Sums of squares for the gap of a 6-state chain with a matrix-product ground state

On an infinite chain with the states |0⟩, |1⟩, |2⟩, |3⟩, |4⟩, |5⟩, Ω has amplitudes ⋯A(s₁)A(s₂)⋯, where
A(0) = [[0,2,0], [0,0,0], [0,0,0]]
A(1) = [[2,0,0], [0,1,0], [0,0,1]]
A(2) = [[0,0,2], [0,0,0], [0,0,0]]
A(3) = [[0,0,0], [1,0,0], [0,1,0]]
A(4) = [[0,0,0], [0,0,0], [3,0,0]]
A(5) = [[0,1,0], [0,0,1], [0,0,0]]
In H = Σhᵢ, each h projects 2 adjacent sites on the kernel of their density matrix in Ω. Bound the bulk gap Δ.

All bounds are rounded outwards (lower ones down, upper ones up). The percentage width comes from the printed bounds, as does the percentage after “at least”, which is rounded down.

The entries of A(s₁)A(s₂) give the 2-site states that occur in Ω:
(1,1): 2|03⟩ + 4|11⟩ + 6|24⟩ + |53⟩
(1,2): 2|01⟩ + 4|10⟩ + 2|15⟩ + 2|23⟩ + |51⟩
(1,3): 2|05⟩ + 4|12⟩ + 2|21⟩ + |55⟩
(2,1): |13⟩ + 2|31⟩ + 3|54⟩
(2,2): |11⟩ + 2|30⟩ + |35⟩ + |53⟩
(2,3): |15⟩ + 2|32⟩ + |51⟩
(3,1): 3|14⟩ + |33⟩ + 6|41⟩
(3,2): |13⟩ + |31⟩ + 6|40⟩ + 3|45⟩
(3,3): |11⟩ + |35⟩ + 6|42⟩
They span 9 of 36 dimensions. Products of length 2 span all 3×3 matrices and 3 sites have exactly 9 zero-energy states. So on any longer stretch those differ only by their end indices, and Ω is the infinite chain's only one. The range of h, split into the parts P that it does not mix, is the orthogonal complement, spanned by these vectors:
P₁: |00⟩; |02⟩; |04⟩; |20⟩; |22⟩; |25⟩; |34⟩; |43⟩; |44⟩; |50⟩; |52⟩
P₂: |01⟩ − |23⟩; |01⟩ − |10⟩ + |23⟩; |10⟩ − 2|15⟩ + |32⟩; |23⟩ + |32⟩ − 2|51⟩
P₃: |03⟩ + |11⟩ − |24⟩ − |35⟩; 2|03⟩ − |11⟩ + |35⟩; |03⟩ + |30⟩ − 2|53⟩; 2|11⟩ − |24⟩ − 2|30⟩ + 4|35⟩ − |42⟩ − 2|53⟩
P₄: |05⟩ − |21⟩; |05⟩ − |12⟩ + |21⟩; |05⟩ − 2|55⟩
P₅: |40⟩ − 2|45⟩; 3|13⟩ − |45⟩ − |54⟩; 3|31⟩ − |45⟩ − 2|54⟩
P₆: 2|14⟩ − |41⟩; |14⟩ − 3|33⟩

The transfer map E(X) = ΣA(s)XA(s)ᵀ is [[4,5,4], [1,1,1], [9,1,1]] on X₁₁,X₂₂,X₃₃, [[2,1], [1,1]] on X₁₂,X₂₃ (likewise transposed) and 2 on X₁₃ (likewise transposed). From (x − 2)²(x² − 3x + 1)²(x³ − 6x² − 33x − 8) = 0 its top eigenvalue is λ = 9.545, with left eigenvector L = diag(1, 0.6488, 0.5440) and right R = diag(1, 0.2436, 1.082). The next in modulus is −3.29, so the correlation length is 0.939.

One site has density matrix [[0.05845,0,0,0,0,0.02923], [0,0.28472,0,0,0,0], [0,0,0.25955,0,0,0], [0,0,0,0.04687,0,0], [0,0,0,0,0.29370,0], [0.02923,0,0,0,0,0.05671]]. A single mode Σₓe^(ikx)(Oₓ − ⟨O⟩)Ω is orthogonal to Ω, so Δ is at most its energy f/S, where f and S are the Fourier sums over all x of ⟨O₀†HOₓ⟩ and of the connected Cₓ = ⟨O₀†Oₓ⟩. Cₓ and S come from unrounded values. The 9 best distinct bounds from the |s⟩⟨t|, with k the best multiple of π/2 or π/3 for each O:
O | ⟨O⟩ | C₀, C₁, C₂ | f | k | S | Δ ≤
|1⟩⟨0| | 0 | 0.0585, 0.0122, 0.00257 | 0.0726 + 0.0158 cos k | 0 | 0.0899 | 0.984
|1⟩⟨2| | 0 | 0.260, 0.0544, 0.0114 | 0.317 + 0.0704 cos k | 0 | 0.397 | 0.976
|2⟩⟨0| | 0 | 0.0585, 0, 0 | 0.0649 − 0.00784 cos k | 0 | 0.0585 | 0.976
|2⟩⟨1| | 0 | 0.285, 0.0544, 0.0114 | 0.33290 + 0.048438 cos k | 0 | 0.42232 | 0.903
|2⟩⟨2| | 0.260 | 0.192, −0.0674, 0.0352 | 0.1504 − 0.03481 cos k | π | 0.4353 | 0.426
|2⟩⟨5| | 0 | 0.0567, 0, 0.00285 | 0.069334 − 0.0046379 cos k | 0 | 0.064890 | 0.998
|4⟩⟨1| | 0 | 0.285, 0.0615, 0.0129 | 0.3087 + 0.04741 cos k | 0 | 0.4404 | 0.809
|4⟩⟨3| | 0 | 0.0469, 0, 0.00322 | 0.0479 − 0.00662 cos k | 0 | 0.0561 | 0.736
|4⟩⟨4| | 0.294 | 0.207, −0.0863, 0.0298 | 0.1433 − 0.04816 cos k | π | 0.4709 | 0.407
Optimizing a plane wave of one tensor B that replaces the A's on 1, 2 sites (45, 270 parameters, 0.2 s) gives Δ ≤ 0.290, 0.2735 at k = π.

Lower bounds. Let εₘ be the least nonzero level of m consecutive terms with open ends. Terms more than 1 apart commute, so their products are ≥ 0, and ‖h‖ ≤ 1. Squaring the block and adding its translates, as Knabe did, then gives Δ ≥ (mεₘ − 1)/(m − 1). Gosset and Mozgunov's weights j(m + 1 − j) on the terms give (25/18)(ε₃ − 3/10) at m = 3. More flexibly, a semidefinite program makes Σᵢⱼhᵢhⱼ/(m − |i − j|) − γΣhᵢ/m + Y⊗1 − 1⊗Y ≥ 0 on the block, where Y acts on the excited states of m − 1 terms, within each class of strings that they connect. Over all translates Y cancels and only distant products are missing, so H² ≥ γH and Δ ≥ γ.
m | largest matrix | εₘ ≥ | Knabe | Gosset–Mozgunov | unknowns in Y | γ | seconds
2 | 35 | 0.4023 | none | none | 46 | 0.0165 | 0.2
3 | 182 | 0.3611 | 0.0416 | 0.0848 | 2325 | 0.2667 | 8

What mattered at m = 2. Each version of that inequality is limited by a worst block state (uncertified), whose products at distance 0, 1, … add up to about the best γ, in units of its energy.
version | % of its energy in the leading parts of h | products by distance | γ
Y = 0 | P₃: 34, P₁: 32, P₄: 17, P₂: 17 | 1.000, −1.195 | none
full | P₃: 31, P₁: 16, P₆: 16, P₂: 15, the rest: 22 | 1.0000, −0.9835 | 0.0165
The best trial state puts 3, 7, 44, 18, 9, 19% of its energy in P₁, P₂, P₃, P₄, P₅, P₆.

So 0.2667 ≤ Δ ≤ 0.2735, a width of 2.5% of the upper bound. The level ε₃ exceeds Δ by at least 32%. A ring of 5 sites has gap 0.352 (uncertified), but these bounds are for the infinite chain.